Temple and Schur bounds for Ni₂Fe₂ as a butterfly

Sites 1, 2 are Ni²⁺ (s = 1); sites 3, 4 are Fe³⁺ (s = 5/2). H = Σ J Sᵢ·Sⱼ over 5 bonds (model values, cm⁻¹):
J = 20 on 1–4, 2–4
J = 18 on 1–3, 2–3
J = 10 on 1–2
Bound E(S), the lowest energy of total spin S, and find the ground state's spin.

Bounds are rounded outwards (lower ones down, upper ones up), and the squared elements w and the terms of Schur's sum are rounded up. Errors and differences come from the printed numbers.

With S(…) summing spins, H is H₀ = 10 S₁·S₂ + 18 S(1,2)·S(3,4) plus V = 2 S₁·S₄ + 2 S₂·S₄. If S(1,2) and S(3,4) have spins a and b, H₀ has Kambe's levels ε = −4 a(a+1) − 9 b(b+1) + 9 S(S+1) − 20. Piece by piece,
  2 S₄·S(1,2) ≥ −2×2×(5/2 + 1) = −14
So V ≥ −14.

By Weyl, a sector's nth level is at least its nth ε − 14; ρ is this bound for n = 2. Its first Kambe state has ⟨H⟩ = η ≥ E, where each bond of V adds J × projection factors × the dot product of the groups it joins. V's squared elements w to other states follow from 6j symbols, and only nonzero ones are listed. Temple gives E ≥ η − Σw/(ρ − η) if η < ρ. The Schur complement gives E ≥ L if L < ρ and Σ w/(ε − 14 − L) ≤ η − L.

S = 3, 9 multiplets: (a, b) = (2, 5) at ε = −206, (2, 4) at −116, (1, 4) at −100, (2, 3) at −44, …
  η = −206 + 2×(1/2)×(1/2)×(−12) + 2×(1/2)×(1/2)×(−12) = −218, and ρ = −130.
  To (2, 4) at −116: w = (2 + 2)²×11/24 < 7.334
  Temple: E ≥ −218 − 7.334/88 ≥ −218.0834.
  Schur: L = −218.0833 works, as 7.334/88.0833 ≤ 0.08327 ≤ 0.0833.

S = 2, 9 multiplets: (a, b) = (2, 4) at ε = −170, (2, 3) at −98, (1, 3) at −82, (2, 2) at −44, …
  η = −170 + 2×(1/2)×(1/2)×(−10) + 2×(1/2)×(1/2)×(−10) = −180, and ρ = −112.
  To (2, 3) at −98: w = (2 + 2)²×5/7 < 11.43
  Temple: E ≥ −180 − 11.43/68 ≥ −180.1681.
  Schur: L = −180.1677 works, as 11.43/68.1677 ≤ 0.16768 ≤ 0.1677.

Diagonalization certifies −218.077244 ≤ E(3) ≤ −218.077243. Errors from that upper end, relative to η − E ≈ −218 + 218.077243 = 0.077243, with Schur and Ritz keeping the lowest Kambe states exactly:
  Weyl: ≥ −220 (2489%)
  Temple: ≥ −218.0834 (8.0%)
  1 state: ≥ −218.0833 (7.8%), ≤ −218 (100%)
  2 states: ≥ −218.077252 (0.012%), ≤ −218.07713 (0.15%)
Second-order perturbation theory, −218 − 7.334/90 ≈ −218.0815, is too low by 5.5% of η − E.

For other spins Weyl gives E(1) ≥ −148 from (2, 3), E(4) ≥ −148 from (2, 5), E(0) ≥ −112 from (2, 2), and no less for the rest. So S = 3 is lowest, by between −180.1677 + 218.077243 = 37.909543 and −180 + 218.077244 = 38.077244 cm⁻¹.